Weighted cluster bounds for the attractive Hubbard model on a chain with triangles, four-rings and five sites per cell at n = 4/5

Spin-½ electrons move on an infinite one-dimensional lattice with sites A, B, C, D and E in each cell. Each cell's bonds, with the far end's cell offset in brackets, are of four types:
  α: A–B
  β: A–D, B–D, D–A(1), D–B(1)
  γ: A–E, B–C
  δ: C–E
Coordination numbers are 4 for A, B and D, and 2 for C and E.

  H = −Σ_bonds t T_ij + Σ_sites U d_i,

with T_ij = Σ_σ (c†_iσ c_jσ + h.c.), n_i = n_i↑ + n_i↓ and d_i = n_i↑ n_i↓. Here t = 1 and U = −4. There are n = 4/5 electrons per site, or 4 per cell, and e is the ground-state energy per site. How well do clusters of 2 to 8 sites, and stars, bound e from below?

Bounds are rounded outwards (lower ones down, upper ones up), and levels are rounded down unless marked “about”. Unless stated otherwise, gaps and percentages come from the printed numbers.

Single bonds. Sharing each site's terms equally among its bonds writes H − μ Σ n_i, with μ = −3.4, as a sum of two-site operators h.
  α, 1 per cell (1 = A, 2 = B): h = −T_12 − (d_1 + d_2) + 0.85(n_1 + n_2). With N = 0 to 4 electrons the lowest levels are 0, −0.15, 1.2 − 0.5√17 ≥ −0.8616, 0.55 and 1.4.
  β, 4 per cell (1 = A, 2 = D): the same h as α.
  γ, 2 per cell (1 = A, 2 = E): h = −T_12 − d_1 − 2 d_2 + 0.85 n_1 + 1.7 n_2. The levels are 0, 1.275 − 0.025√1889 ≥ 0.1884, −0.3937, 2.325 − 0.025√1609 ≥ 1.3221 and 2.1.
  δ, 1 per cell (1 = C, 2 = E): h = −T_12 − 2(d_1 + d_2) + 1.7(n_1 + n_2). The levels are 0, 0.7, 2.4 − √5 ≥ 0.1639, 2.1 and 2.8.
A cell has ⟨Σ n_i⟩ = 4, so e ≥ [−0.8616 + 4 × (−0.8616) + 2 × (−0.3937) + 0 − 3.4 × 4]/5 ≥ −3.7391.

Stars. Give each site its own terms, with μ = −2.2, and half of each of its bonds. Its neighbours then enter through a single orbital 2, with hopping ½√(Σt²).
  A and B: Σt² = 4 × 1², so h = −T_12 − 4 d_1 + 2.2 n_1, with lowest levels 0, 1.1 − 0.1√221 ≥ −0.3867, −1.0592, 1.3 − 0.1√181 ≥ −0.0454 and 0.4 for N = 0 to 4.
  C and E: Σt² = 2 × 1², so h = −√0.5 T_12 − 4 d_1 + 2.2 n_1, with lowest levels 0, 1.1 − 0.3√19 ≥ −0.2077, −0.5730, 1.3 − 0.1√131 ≥ 0.1554 and 0.4 for N = 0 to 4.
  D: Σt² = 4 × 1², so h = −T_12 − 4 d_1 + 2.2 n_1, with lowest levels 0, 1.1 − 0.1√221 ≥ −0.3867, −1.0592, 1.3 − 0.1√181 ≥ −0.0454 and 0.4 for N = 0 to 4.
So e ≥ [2 × (−1.0592) + 2 × (−0.5730) − 1.0592 − 2.2 × 4]/5 ≥ −2.6248.

Upper bounds come from trial states. Uncorrelated sites, filled at random so as to minimize just the on-site terms, have energy −1.6. A BCS state (on-site pair amplitudes up to 0.41) gives e ≤ −2.2737. Matrix-product states of bond dimension 16, 40 and 100 give e ≤ −2.3364, −2.3473 and −2.3533. A gap is the distance from a lower bound to −2.3533, relative to the energy −1.6 + 2.3533 = 0.7533 gained over the uncorrelated sites.

Anderson's clusters. Averaging a ground state over the lattice's symmetries keeps its energy and gives equivalent terms equal means. The equivalent sites are A ~ B and C ~ E. So if a cluster operator h has the same total coefficient, for each type of term, as one cell of H − μ Σ n_i, then 5e − 4μ = ⟨h⟩, which is at least the lowest level λ of h over all sectors of particle number and Sᶻ. Each bound has its own best μ, and a cluster's means refer to a mixture of the lowest states of h with the right density. Several clusters (I, II, …) may share h, and then their λ add. In equal sharing, each of them counts once for every symmetric copy that it has per cell. The table gives the lower bound on e when each total is shared equally, and when the shares are optimized. Sites are named by position, so B1 is site B of cell 1.
row | sites | shape | bonds | largest sector | equal weights | optimized | gap | seconds
(a) | A0 B0 D0; A0 C0 E0 | triangle; path | 1α 2β; 1γ 1δ | 9 | −3.1633 | −3.0300 | 90% | <0.1
(b) | A0 B0 C0 E0; D0 A1 B1 D1 | 4-ring; two triangles | 1α 2γ 1δ; 1α 4β | 36 | −2.6742 | −2.6003 | 33% | 0.1
(c) | A0 B0 C0 E0; A0 C0 D0 E0 | 4-ring; path | 1α 2γ 1δ; 1β 1γ 1δ | 36 | −3.2662 | −3.2399 | 118% | 0.1
(d) | A0 B0 C0 D0 E0 | triangle, 4-ring | 1α 2β 2γ 1δ | 100 | −2.7201 | −2.7201 | 49% | <0.1
(e) | D0 A1 B1 C1 D1 E1 | two triangles, 4-ring | 1α 4β 2γ 1δ | 400 | −2.4534 | −2.4534 | 13% | 0.1
(f) | A0 B0 C0 D0 E0 A1 B1 | two triangles, 4-ring | 2α 4β 2γ 1δ | 1225 | −2.5361 | −2.4833 | 17% | 0.8
(g) | A0 D0 A1 B1 C1 D1 E1 | two triangles, 4-ring, one dangling site | 1α 5β 2γ 1δ | 1225 | −2.5011 | −2.4319 | 10% | 0.8
(h) | A0 B0 D0 A1 B1 C1 D1 E1 | three triangles, 4-ring | 2α 6β 2γ 1δ | 4900 | −2.5008 | −2.4203 | 8.9% | 4
With equal weights (c), (d), (f), (g) and (h) each lose to some smaller cluster. Optimized, (g) with 7 sites beats every equal-weight row.

Number the sites as listed, from 1. Row (a) has bonds α 12, β 13 23 in I and γ 13, δ 23 in II. Its optimized weights, at μ = −2.11, round to
  h on I = −T_12 − 4(T_13 + T_23)/2 − 7.2(d_1 + d_2)/2 − 4 d_3 + 2.93(n_1 + n_2)/2 + 2.11 n_3.
  h on II = −2 T_13 − T_23 − 0.8 d_1 + 0.14 d_2 − 8.14 d_3 + 1.29 n_1 − 0.33 n_2 + 4.55 n_3.
With 0, 1, 2, … electrons the lowest levels are about 0.00, −1.66, −4.922, −3.57, −4.17, −1.50, −1.12 on I; 0.00, −0.65, −1.789, −1.786, −1.785, 0.81, 2.22 on II. The proved minima give e ≥ [−4.9216 − 1.7895 − 2.11 × 4]/5 ≥ −3.0303. A separate certificate, not shown, has less rounded coefficients, and its own minima over all particle numbers give −3.0300.

Row (b) has bonds α 12, γ 14 23, δ 34 in I and α 23, β 12 13 24 34 in II. Its optimized weights, at μ = −2.07, round to
  h on I = −0.67 T_12 − 2(T_14 + T_23)/2 − T_34 − 1.82(d_1 + d_2)/2 − 8(d_3 + d_4)/2 + 1.28(n_1 + n_2)/2 + 4.14(n_3 + n_4)/2.
  h on II = −0.33 T_23 − 4(T_12 + T_13 + T_24 + T_34)/4 − 6.18(d_2 + d_3)/2 − 4(d_1 + d_4)/2 + 2.86(n_2 + n_3)/2 + 2.07(n_1 + n_4)/2.
The levels are about 0.00, −0.62, −1.926, −1.51, −1.927, −1.31, −1.44, 0.08, 1.02 on I; 0.00, −0.93, −2.795, −2.23, −2.794, −2.00, −2.43, −0.91, −0.32 on II. The proved minima give e ≥ [−1.9269 − 2.7953 − 2.07 × 4]/5 ≥ −2.6005. A separate certificate with less rounded coefficients gives −2.6003.

Row (h) has bonds α 12 45, β 13 23 34 35 47 57, γ 48 56, δ 68. In its certificate, at μ = −2.11, h is the sum over rows of the coefficient times the average of the operators.
operators | equal share | mean at equal shares (uncertified) | optimized coefficient, rounded
T_ij on α bonds, total −1:
  T_12 | 1/2 | 1.06 | 0.02
  T_45 | 1/2 | 0.63 | −1.02
T_ij on β bonds, total −4:
  T_13, T_23 | 1/3 | 1.14 | −0.57
  T_34, T_35 | 1/3 | 0.53 | −2.03
  T_47, T_57 | 1/3 | 0.93 | −1.4
d_i on A and B, total −8:
  d_1, d_2 | 1/2 | 0.18 | −0.12
  d_4, d_5 | 1/2 | 0.25 | −7.88
d_i on D, total −4:
  d_3 | 1/2 | 0.25 | −3.08
  d_7 | 1/2 | 0.26 | −0.92
n_i on A and B, total 4.22:
  n_1, n_2 | 1/2 | 0.61 | 0.1
  n_4, n_5 | 1/2 | 0.76 | 4.12
n_i on D, total 2.11:
  n_3 | 1/2 | 0.83 | 1.61
  n_7 | 1/2 | 0.75 | 0.5
The terms that leave no choice add −2(T_48 + T_56)/2 − T_68 − 8(d_6 + d_8)/2 + 4.22(n_6 + n_8)/2.
The levels are about 0.00, −0.96, −3.00, −3.03, −3.51, −3.53, −3.661, −3.646, −3.663, −3.42, −3.38, −3.07, −2.96, −1.49, −1.08, 0.77, 1.10. The proved minimum gives e ≥ [−3.6635 − 2.11 × 4]/5 = −2.4207. A separate certificate with less rounded coefficients gives −2.4203. Equal weights let ⟨T_13⟩ exceed ⟨T_34⟩ by 0.61, and the optimum brings both to about 0.86.

Reweighting (h) gains 0.0805, or 55% of its gap at equal weights. By the unrounded bounds of separate runs, reweighting only T_ij gives 44% of that gain, only n_i gives 4% and only d_i gives 3%. Reweighting all but T_ij gives 10%, all but n_i gives 46% and all but d_i gives 45%.

The gap 0.0670 of (h) splits among the terms of H by the difference of their uncertified means:
term | coefficient per site | mean in the bound | in the best trial state | part of the gap
T_ij on α bonds | −0.2 | 0.9538 | 1.0242 | −0.014
T_ij on β bonds | −0.8 | 0.8626 | 0.7350 | 0.102
T_ij on γ bonds | −0.4 | 0.3928 | 0.4165 | −0.009
T_ij on δ bonds | −0.2 | 1.2238 | 1.1539 | 0.014
d_i on A and B | −1.6 | 0.1602 | 0.2220 | −0.099
d_i on C and E | −1.6 | 0.3971 | 0.4078 | −0.017
d_i on D | −0.8 | 0.3073 | 0.1943 | 0.090

Result: −2.4203 ≤ e ≤ −2.3533, a gap of 8.9%. The lower bound comes from the separate certificate for row (h). The best mean-field energy found, −2.2737, is too high by 0.0796 to 0.1466.